Stability against breakup of charges (+4, +3, −3, −3) of masses (∞, 10, 2, 1)

Four point charges move in continuous three-dimensional space, with H = Σ pᵢ²/2mᵢ + Σᵢ<ⱼ qᵢqⱼ/rᵢⱼ and ħ = 1. Particles 1 to 4 have charges +4, +3, −3, −3 and masses ∞, 10, 2, 1. E is the bottom of the spectrum. Labels such as 13 name groups of particles. Is there a bound state, and by how much?

All bounds are rounded outwards (lower ones down, upper ones up), with T and the required −V rounded up. Percentages come from the printed numbers and, except the first trial function's, are rounded down.

By the HVZ theorem the continuum starts at the lowest breakup into two fragments. A trial energy proves binding only against lower bounds on those. A fragment with no attraction counts as 0, and a pair with attraction −g/r and ν = 1/mᵢ + 1/mⱼ has −g²/(2ν). Triples are bounded below by a verified local energy (Barta) or by their pairs. Upper bounds come from Gaussians or from their own breakups. Rounded outwards:
13: g = 12, ν = 0.5, energy −144
14: g = 12, ν = 1, energy −72
23: g = 9, ν = 0.6, energy −67.5
24: g = 9, ν = 1.1, energy [−36.819, −36.818]
123: [−144.178, −144.000], not shown to be below its pair 13
124: [−72.098, −72.000], not shown to be below its pair 14
134: [−150.880, −150.487], at least 4.5% below its pair 13
234: [−67.608, −67.500], not shown to be below its pair 23

The breakups are:
fragments | their charges | energy
13 + 24 | +1, 0 | [−180.819, −180.818]
134 + 2 | −2, +3 | [−150.880, −150.487]
123 + 4 | +4, −3 | [−144.178, −144.000]
14 + 23 | +1, 0 | −139.5
124 + 3 | +4, −3 | [−72.098, −72.000]
234 + 1 | −3, +4 | [−67.608, −67.500]
12 + 34 | +7, −6 | 0
The lowest is 13 + 24.

A first trial function is exp(−Σ aᵢⱼrᵢⱼ²), with a₁₃ = 160, a₁₄ = 0.27, a₂₃ = 0.43, a₂₄ = 19 and the rest zero. Its kinetic energy is (3/2)Σaν ≈ (3/2)(160 × 0.5 + 0.27 × 1 + 0.43 × 0.6 + 19 × 1.1) ≈ 152.1. Each ⟨1/r⟩ is √(8/(πΩ)), where Ω is the pair's resistance in a network of conductances aᵢⱼ: Ω₁₂ = 1.439, Ω₁₃ = 0.006244, Ω₁₄ = 1.451, Ω₂₃ = 1.437, Ω₂₄ = 0.05218, Ω₃₄ = 1.449. The potential energy is 12 × 1.330 − 12 × 20.19 − 12 × 1.325 − 9 × 1.331 − 9 × 6.986 + 9 × 1.326 ≈ −305.1. The total, about −153.0, is 15% short of −180.819.

Sums of such Gaussians, with every aᵢⱼ locally optimized as a random search adds terms, under a growing cap on their widths, give in ball arithmetic the upper bounds U. Margins are relative, and rounded down.
Gaussians | U | margin below −180.819 | seconds
1 | −153.4 | −15.2% | 0.05
3 | −175.2 | −3.11% | 0.2
8 | −180.3 | −0.288% | 0.5
20 | −180.800 | −0.0106% | 1.2
60 | −182.269 | 0.801% | 2.6
200 | −182.477 | 0.916% | 10

U first passes −180.819 with 60 Gaussians. The system is bound, by at least 1.65. A separate splitting of H into triples gives E ≥ −205.52, so the binding energy is at most 24.8.

In the last trial state (⟨1/r⟩ is rounded so as to raise the energy, and ⟨r⟩ is uncertified):
pairs | qᵢqⱼ | ⟨1/r⟩ | ⟨r⟩ | ⟨r⟩ of the pair alone
12 | +12 | 5.4673 | 0.223 | –
13 | −12 | 22.850 | 0.0671 | 0.0625
14 | −12 | 6.4934 | 0.234 | 0.125
23 | −9 | 6.1049 | 0.226 | 0.100
24 | −9 | 8.2064 | 0.178 | 0.183
34 | +9 | 5.5966 | 0.248 | –
Its potential energy is thus V ≤ −364.94, and its kinetic energy is found to be T ≤ 53.536/m₂ + 269.46/m₃ + 42.398/m₄. For other masses the same state, best dilated, gives E ≤ −V²/(4T). That proves binding if it's below each breakup whose fragments don't have opposite charges, since a 1/r tail binds any that do. For example:
change | T | E ≤ | those breakups ≥ | verdict
m₂ × 0.5 | 187.84 | −177.25 | −177.75 (13 + 24) | undecided
m₂ × 0.9 | 183.08 | −181.86 | −180.45 (13 + 24) | bound
m₂ × 1.1 | 182.00 | −182.94 | −181.13 (13 + 24) | bound
m₂ × 2 | 179.81 | −185.16 | −182.58 (13 + 24) | bound
m₃ × 0.5 | 317.22 | −104.95 | −108.82 (13 + 24) | undecided
m₃ × 0.9 | 197.46 | −168.61 | −166.42 (13 + 24) | bound
m₃ × 1.1 | 170.24 | −195.57 | −195.22 (13 + 24) | bound
m₃ × 2 | 115.12 | −289.22 | −324.82 (13 + 24) | undecided
m₄ × 0.5 | 224.88 | −148.05 | −163.29 (13 + 24) | undecided
m₄ × 0.9 | 187.20 | −177.85 | −177.45 (13 + 24) | bound
m₄ × 1.1 | 178.63 | −186.39 | −184.14 (13 + 24) | bound
m₄ × 2 | 161.29 | −206.43 | −211.50 (13 + 24) | undecided
At the original masses it's enough that −V ≥ 363.31 > √(4 × 182.49 × 180.819). The repulsions add up to at most 116.0 and can only raise thresholds, so they could all be 1.4% stronger.

Suppose that only one level of the trial state's symmetry lay below ρ = −180.819, which isn't proved. With the state's variance of 1120 and ρ − U ≥ 1.65, Temple's inequality would give E ≥ −182.4770 − 1120/1.65 ≥ −862, no better than −205.52. A further calculation, which weights the residual by the inverse kinetic energy (Lehmann and Goerisch), would give −183.85. Without the hypothesis, this shows only that some level lies between that value and ρ.